The ground-state spin of Fe₁₀ as a 10-site fragment of the face-centred cubic lattice

All 10 sites are Fe³⁺ (s = 5/2). H = Σ J Sᵢ·Sⱼ over 21 bonds (model values, cm⁻¹):
J = 50 on 2–5
J = 30 on 1–2, 1–3, 1–7, 2–4, 2–7, 2–8, 3–5, 3–7, 4–6, 4–8, 5–6, 5–7, 5–8, 6–8, 7–8, 7–9, 7–10, 8–9, 8–10, 9–10
Without diagonalizing, which total spin from 0 to 25 has the least energy E(S)? M is the total Sᶻ.

Bounds are rounded outwards (lower ones down, upper ones up). Differences and the percentage come from the printed bounds.

Lieb–Mattis fails on the loop 1–2–7–1, with its 3 antiferromagnetic bonds. A best collinear state turns 2, 3, 6, 7, 8 down and frustrates 2–7, 2–8, 3–7, 6–8, 7–8, 9–10, for an energy −4062.5 + 2×1125 = −1812.5 and |M| = 0.

S(A) sums the spins on the sites A, and a ⊗ b → c gives the sizes of two spins and of their sum. In a coupled state Sᵢ acts as gᵢS(A) (projection theorem), with g = 1 at first. Joining A to B adds the energy K times the product S(A)·S(B), where K = Σ J gᵢgⱼ over the bonds between them:
  Align S(1,4,5) to 15/2: g = 1/3.
  Align S(2,3,6) to 15/2: g = 1/3.
  Align S(7,8) to 5: g = 1/2, inner bonds 30×6.25 = 187.5.
  Align S(9,10) to 5: g = 1/2, inner bonds 30×6.25 = 187.5.
  S(1,4,5) with S(2,3,6), 15/2 ⊗ 15/2 → 3: product (12 − 63.75 − 63.75)/2 = −57.75, K = 6×30×(1/3)×(1/3) + 50×(1/3)×(1/3) = 230/9, energy −8855/6; g scales by 1/2 and 1/2.
  S(1…6) with S(9,10), 3 ⊗ 5 → 8: product (72 − 12 − 30)/2 = 15, K = 0, energy 0; g scales by (12 + 15)/72 = 3/8 and 5/8.
  S(1…6,9,10) with S(7,8), 8 ⊗ 5 → 3: product (12 − 72 − 30)/2 = −45, K = 8×30×(1/16)×(1/2) + 4×30×(5/16)×(1/2) = 26.25, energy −1181.25.
So min E ≤ 2×187.5 − 8855/6 − 1181.25 = −27385/12, with S = 3. A matrix-product state certifies E(2) ≤ −2323.8. Any sector with a lower bound above that is out.

Split H − 161M into solvable pieces, whose minima add up to a lower bound. M′ is a piece's own M:
  6 S₁·S₃ − 24M′ is least at 5/2 ⊗ 5/2 → 3: 6×(−2.75) − 24×3 = −88.5; likewise S₄·S₆
  2 S₂·S₅ − 3M′ is least at 5/2 ⊗ 5/2 → 1: 2×(−7.75) − 3×1 = −18.5
  8 S₂·S(1,4) − 36M′ is least at 5/2 ⊗ 5 → 7/2: 8×(−11.5) − 36×(7/2) = −218; likewise S₅·S(3,6)
  7 S(1,2,7)² − 21M′ is least at spin 1/2: 7×0.75 − 21×(1/2) = −5.25; likewise S(2,4,8)², S(3,5,7)² and S(5,6,8)²
  8 S(1,3,7)² − 40M′ is least at spin 3/2: 8×3.75 − 40×(3/2) = −30; likewise S(4,6,8)²
  8 S(2,5,7)² is least at spin 1/2: 8×0.75 = 6; likewise S(2,5,8)²
  15 S(7,8,9,10)² − 79M′ is least at spin 2: 15×6 − 79×2 = −68
  8 S(1,5)·S(2,3) − 40M′ is least at 5 ⊗ 5 → 4: 8×(−20) − 40×4 = −320; likewise S(2,6)·S(4,5)
Bonds in several pieces get their full J: 14 + 2×8 = 30 on 1–2; 16 + 8 + 6 = 30 on 1–3; 16 + 14 = 30 on 1–7, 2–7; 2×16 + 2×8 + 2 = 50 on 2–5 (and bonds equivalent by symmetry). The pieces' fields total 2×40 + 36 + 24 + 21 = 161 on 1, 3, 4, 6; 2×40 + 36 + 2×21 + 3 = 161 on 2, 5; 79 + 40 + 2×21 = 161 on 7, 8; 79 on 9, 10. The field missing on single spins costs at most 2×82×(5/2) = 410. Subtract the squares' s(s+1) terms, 2100. The sum is −2×88.5 − 18.5 − 2×218 − 4×5.25 − 2×30 + 2×6 − 68 − 2×320 − 410 − 2100 = −3918.5, so at M = S, E(S) ≥ −3918.5 + 161S. That reaches −2323.8 at S ≈ 9.90, and excludes S ≥ 10.

A moment bound minimizes ⟨H⟩ requiring only ⟨O†O⟩ ≥ 0 for spin polynomials O of a given degree (at degree 3, scalars and vectors on connected sites), and that S² acts as S(S+1) in the moments used. Optimality adds two facts about a sector's lowest state: ⟨[H, Sᵢ·Sⱼ×Sₖ]⟩ = 0, and ⟨[O, [H, O]]⟩ ≥ 0 for O = Σ c Sᵢ·Sⱼ. Certified bounds on E(S) (costs are for S = 2), with a dash where one wasn't run:
S | multiplets | degree 1 (14 moments, <0.1 s) ≥ | degree 2 (232, 0.2 s) ≥ | + optimality (232, 0.4 s) ≥ | + degree 3 (1665, 6 s) ≥ | trial ≤
0 | 70,146 | −2710.9 | −2327.0 | −2320.2 | – | –
1 | 204,050 | −2751.9 | −2337.7 | −2331.8 | −2314.4 | −2307.4
2 | 319,725 | −2785.6 | −2346.6 | −2342.1 | −2327.9 | −2323.8
3 | 407,925 | −2805.5 | −2347.6 | −2344.2 | −2330.3 | −2323.5
4 | 463,155 | −2812.5 | −2336.2 | −2333.5 | −2320.5 | –
5 | 484,155 | −2802.3 | −2308.7 | – | – | –
6 | 473,670 | −2770.0 | −2260.3 | – | – | –
7 | 437,590 | −2715.0 | −2189.4 | – | – | –
8 | 383,670 | −2636.9 | −2094.8 | – | – | –
9 | 320,166 | −2535.2 | −1975.5 | – | – | –
The spins not listed are already excluded.

Degree 1 removes none; degree 2 removes S = 5 to 9; optimality removes S = 0; degree 3 removes S = 1 and 4. E(2) is enclosed to 4.1 cm⁻¹ (0.18% of 2323.8). The bounds don't decide between S = 2 and 3. The trial energy for S = 3 is 0.3 cm⁻¹ above that for 2, and E(3) is enclosed to 6.8. The collinear 0 is ruled out.

Uncertified mean ⟨Sᶻᵢ⟩ at M = S = 2 in the last relaxation (trial state in brackets): 0.33 (0.35) on {1,3,4,6}, 0.41 (0.43) on {2,5}, −1.57 (−1.59) on {7,8}, 1.50 (1.46) on {9,10}.